Ground state of 6 logarithmic charges on the half-line x > 0 beside 1 fixed charge

6 classical unit charges move on the half-line x > 0, with the pair energy −ln|x − x′|. Each also has the energy U(x) = (1/2)x − 3 ln|x|, from a uniform field and a charge 3 fixed at 0. Find the lowest energy E₀, and how close small clusters come to it from below.

Bounds are rounded outwards (lower ones down, upper ones up). Gaps come from the printed bounds.

With the order fixed, every term is convex, so the energy lies above its tangent plane and a stationary point is that sector's minimum. Following Stieltjes, let y = Π(x − x_i). The force on x_i from the other mobile charges is y″/(2y′), and must equal U′ = 1/2 − 3/x. So xy″ + (−x + 6)y′ vanishes at all 6 zeros of y, and is a multiple of y. The leading power fixes the factor as −6.

The operator acts as x ↦ −x + 6, x² ↦ −2x² + 14x, x³ ↦ −3x³ + 24x², x⁴ ↦ −4x⁴ + 36x³, x⁵ ↦ −5x⁵ + 50x⁴, x⁶ ↦ −6x⁶ + 66x⁵. Matching powers from the top, each coefficient is the one before times −66, −25, −12, −6, −14/5, −1, so y is proportional to the Laguerre polynomial x⁶ − 66x⁵ + 1650x⁴ − 19800x³ + 118800x² − 332640x + 332640, with zeros at 2.21, 4.472, 7.466, 11.381, 16.565, 23.904.

The energy needs only symmetric functions. The discriminant Π(x_i − x_j)² is 2²⁶·3¹⁵·5⁹·7·11⁵, while |y(0)| = 2⁵·3³·5·7·11 and Σx = 66. So
E₀ = 33 − 28 ln 2 − 16.5 ln 3 − 7.5 ln 5 − 3.5 ln 7 − 5.5 ln 11,
which lies between −36.605118 and −36.605117.

Cluster bounds, for comparison. Averaging over all subsets of m charges, E is 30/(m(m − 1)) times the mean energy of a subset in the weaker field tU, with t = (m − 1)/5. The same equation gives a subset's minimum. The last column is the gap per pair, relative to the unit coupling.
m | t | polynomial | best positions | minimum | factor | lower bound | gap
2 | 1/5 | x² − 22x + 66 | 3.584, 18.416 | −3.01061 | 15 | −45.160 | 57%
3 | 2/5 | 2x³ − 66x² + 561x − 1122 | 2.906, 9.271, 20.823 | −8.17910 | 5 | −40.896 | 29%
4 | 3/5 | 9x⁴ − 396x³ + 5544x² − 28336x + 42504 | 2.566, 6.538, 12.662, 22.233 | −15.52324 | 5/2 | −38.809 | 15%
5 | 4/5 | 32x⁵ − 1760x⁴ + 34320x³ − 291720x² + 1057485x − 1268982 | 2.355, 5.236, 9.289, 14.926, 23.194 | −25.00640 | 3/2 | −37.510 | 6.0%